Onsager's bound for Ac¹²⁺

In atomic units and in the continuum, 77 electrons around a fixed charge 89 have H = Σ (pᵢ²/2 − 89/rᵢ) + Σ 1/rᵢⱼ, with 2926 pairs. Bound the lowest energy E.

Final and intermediate bounds are rounded outwards (lower ones down, upper ones up), with their coefficients rounded in the safe direction. Gaps and percentages come from the printed numbers.

1. Bare shells. The repulsion is positive and can be dropped. The levels −7921/(2n²), with 2n² places each, fill as 2, 8, 18, 32, 17, so E ≥ −(7921/2)·(2 + 8/4 + 18/9 + 32/16 + 17/25) ≥ −34380.

2. Screened shells. Let v = δ/(e^(δr) − 1). Lowering the centrifugal 1/r² to v² + δv makes −89v solvable (Eckart), with levels −(89/n − nδ/2)²/2 for all ℓ < n. Once n²δ ≥ 178 a level counts as 0, which is higher. Their filled sum is at least
S = −(89 − δ/2)² − 4(89/2 − δ)² − 9(89/3 − 3δ/2)² − 16(89/4 − 2δ)² = −31684 + 2670δ − 177δ²/2, if δ ≥ 7.12, which unbinds n = 5 and leaves 17 of the 77 at zero energy.
A cloud with potential Q(1/r − v) turns p²/2 − 89/r into Q/89 of the screened operator plus 1 − Q/89 of the bare one, and each is filled separately.

3. Onsager's inequality. The kernel (1 − e^(−μr))/r < 1/r is positive definite, and completing its square about a potential u(r)/r with u(0) = 0 gives Σ 1/rᵢⱼ ≥ Σ u(rᵢ)/rᵢ − ½∫(u′² + u″²/μ²)dr − 77μ/2. For u = Q(1 − rv) the integral term is Q²(δ + δ³/(5μ²))(15 − π²)/36, and (15 − π²)/36 < 1/7. The best μ/δ is near (4Q²/2695)^(1/3). Here and below, the rows show the best Q from a scan of integers, and a few others.
Q = 38, μ = 1.3δ: E ≥ (38/89)S − (51/89)·34380 − (1444/7 + 1444/(35·1.3²) + 77·1.3/2)δ ≥ −33230 + 859.2δ − 37.79δ², at least −28360 for δ = 11.
Q = 57, μ = 1.7δ: E ≥ (57/89)S − (32/89)·34380 − (3249/7 + 3249/(35·1.7²) + 77·1.7/2)δ ≥ −32660 + 1148δ − 56.68δ², at least −26850 for δ = 10.
Q = 77, μ = 2.1δ: E ≥ (77/89)S − (12/89)·34380 − (5929/7 + 5929/(35·2.1²) + 77·2.1/2)δ ≥ −32050 + 1343δ − 76.57δ², at least −26170 for δ = 8.8.
Q = 86, μ = 2.2δ: E ≥ (86/89)S − (3/89)·34380 − (7396/7 + 7396/(35·2.2²) + 77·2.2/2)δ ≥ −31780 + 1395δ − 85.52δ², at least −26100 for δ = 8.2.

4. A trial state. For this bound, take the filling 1s² 2p⁶ 2s² 3d¹⁰ 3s² 3p⁶ 4f¹⁴ 4s² 4p⁶ 4d¹⁰ 5g¹⁷, which needn't be the atom's own. Average over determinants and drop exchange. By Newton's theorem each pair repels by at most ⟨1/r⟩ of its later member, so each subshell sees a point charge Z* and can be hydrogenic. Within a nodeless one there is a further factor 1 − C(4n, 2n)/16ⁿ, at most 5/8 for 1s, 0.73 for 2p, 0.78 for 3d, 0.81 for 4f and 0.83 for 5g. Some combination of hydrogenic 3d and 4d is orthogonal to the 3d already chosen, and serves as 4d with energy at most −Z*²/32; likewise for 2s, 3s, 3p, 4s and 4p.
1s²: Z* = 89 − 5/16 = 88.6875, energy −2·88.6875²/2 ≤ −7865
2p⁶: Z* = 89 − 2 − 2.5·0.73 = 85.175, energy −6·85.175²/8 ≤ −5441
2s²: Z* = 89 − 8 − 0.5 = 80.5, energy −2·80.5²/8 ≤ −1620
3d¹⁰: Z* = 89 − 10 − 4.5·0.78 = 75.49, energy −10·75.49²/18 ≤ −3165
3s²: Z* = 89 − 20 − 0.5 = 68.5, energy −2·68.5²/18 ≤ −521
3p⁶: Z* = 89 − 22 − 2.5 = 64.5, energy −6·64.5²/18 ≤ −1386
4f¹⁴: Z* = 89 − 28 − 6.5·0.81 = 55.735, energy −14·55.735²/32 ≤ −1359
4s²: Z* = 89 − 42 − 0.5 = 46.5, energy −2·46.5²/32 ≤ −135
4p⁶: Z* = 89 − 44 − 2.5 = 42.5, energy −6·42.5²/32 ≤ −338
4d¹⁰: Z* = 89 − 50 − 4.5 = 34.5, energy −10·34.5²/32 ≤ −371
5g¹⁷: Z* = 89 − 60 − 8·0.83 = 22.36, energy −17·22.36²/50 ≤ −169
The sum gives E ≤ −22370.

Result: −26100 ≤ E ≤ −22370. Relative to the trial state's total binding, 22370, the gaps are 53.7% (no repulsion) and 16.7% (Onsager). Screening with Q = 86 closes 68.9% of the first gap.

Uncertified slack: at Q = 86 and δ = 8.2 the true one-particle levels are 1s² −3616, 2s² −670, 2p⁶ −665, 3s² −160, 3p⁶ −155, 3d¹⁰ −145, 4s² −24, 4p⁶ −20, 4d¹⁰ −13, 5s² −1.7, 5p⁶ −1.0, 6s² −0.63, 5d¹⁰ −0.50, 6p⁶ −0.47, 7s² −0.33, 6d³ −0.28. They sum to about −15580, against (86/89)S − (3/89)·34380 ≈ −16369, so step 2 loses 789. A numerical mean field with exchange gives −23686, which is 1316 below the trial bound. That leaves 1625 of the gap 3730 to Onsager's step and that estimate's own error.

Second case. Onsager's bound for Np¹⁶⁺. 77 electrons around a fixed charge 93 have H = Σ (pᵢ²/2 − 93/rᵢ) + Σ 1/rᵢⱼ, with 2926 pairs.

1. Bare shells. The levels −8649/(2n²), with 2n² places each, fill as 2, 8, 18, 32, 17, so E ≥ −(8649/2)·(2 + 8/4 + 18/9 + 32/16 + 17/25) ≥ −37540.

2. Screened shells. Their filled sum is at least
S = −(93 − δ/2)² − 4(93/2 − δ)² − 9(31 − 3δ/2)² − 16(93/4 − 2δ)² = −34596 + 2790δ − 177δ²/2, if δ ≥ 7.44, which unbinds n = 5 and leaves 17 of the 77 at zero energy.

3. Onsager's inequality. The kernel (1 − e^(−μr))/r < 1/r is positive definite, and completing its square about a potential u(r)/r with u(0) = 0 gives Σ 1/rᵢⱼ ≥ Σ u(rᵢ)/rᵢ − ½∫(u′² + u″²/μ²)dr − 77μ/2. The best μ/δ is near (4Q²/2695)^(1/3).
Q = 38, μ = 1.3δ: E ≥ (38/93)S − (55/93)·37540 − (1444/7 + 1444/(35·1.3²) + 77·1.3/2)δ ≥ −36340 + 859.2δ − 36.17δ², at least −31240 for δ = 12.
Q = 57, μ = 1.7δ: E ≥ (19/31)S − (12/31)·37540 − (3249/7 + 3249/(35·1.7²) + 77·1.7/2)δ ≥ −35740 + 1148δ − 54.25δ², at least −29680 for δ = 11.
Q = 77, μ = 2.1δ: E ≥ (77/93)S − (16/93)·37540 − (5929/7 + 5929/(35·2.1²) + 77·2.1/2)δ ≥ −35110 + 1343δ − 73.28δ², at least −28960 for δ = 9.2.
Q = 86, μ = 2.2δ: E ≥ (86/93)S − (7/93)·37540 − (7396/7 + 7396/(35·2.2²) + 77·2.2/2)δ ≥ −34820 + 1395δ − 81.84δ², at least −28880 for δ = 8.5.

4. A trial state.
1s²: Z* = 93 − 5/16 = 92.6875, energy −2·92.6875²/2 ≤ −8590
2p⁶: Z* = 93 − 2 − 2.5·0.73 = 89.175, energy −6·89.175²/8 ≤ −5964
2s²: Z* = 93 − 8 − 0.5 = 84.5, energy −2·84.5²/8 ≤ −1785
3d¹⁰: Z* = 93 − 10 − 4.5·0.78 = 79.49, energy −10·79.49²/18 ≤ −3510
3s²: Z* = 93 − 20 − 0.5 = 72.5, energy −2·72.5²/18 ≤ −584
3p⁶: Z* = 93 − 22 − 2.5 = 68.5, energy −6·68.5²/18 ≤ −1564
4f¹⁴: Z* = 93 − 28 − 6.5·0.81 = 59.735, energy −14·59.735²/32 ≤ −1561
4s²: Z* = 93 − 42 − 0.5 = 50.5, energy −2·50.5²/32 ≤ −159
4p⁶: Z* = 93 − 44 − 2.5 = 46.5, energy −6·46.5²/32 ≤ −405
4d¹⁰: Z* = 93 − 50 − 4.5 = 38.5, energy −10·38.5²/32 ≤ −463
5g¹⁷: Z* = 93 − 60 − 8·0.83 = 26.36, energy −17·26.36²/50 ≤ −236
The sum is −24821, and rounding up, E ≤ −24820.

Result: −28880 ≤ E ≤ −24820. Relative to the trial state's total binding, 24820, the gaps are 51.2% (no repulsion) and 16.4% (Onsager). Screening with Q = 86 closes 68.1% of the first gap.

Uncertified slack: at Q = 86 and δ = 8.5 the true one-particle levels are 1s² −3967, 2s² −749, 2p⁶ −744, 3s² −190, 3p⁶ −185, 3d¹⁰ −174, 4s² −37, 4p⁶ −33, 4d¹⁰ −25, 4f¹⁴ −11, 5s² −5.9, 5p⁶ −4.7, 5d⁹ −2.8. They sum to about −17867, against (86/93)S − (7/93)·37540 ≈ −18800, so step 2 loses 933. A numerical mean field with exchange gives −26260, which is 1440 below the trial bound. That leaves 1687 of the gap 4060 to Onsager's step and that estimate's own error.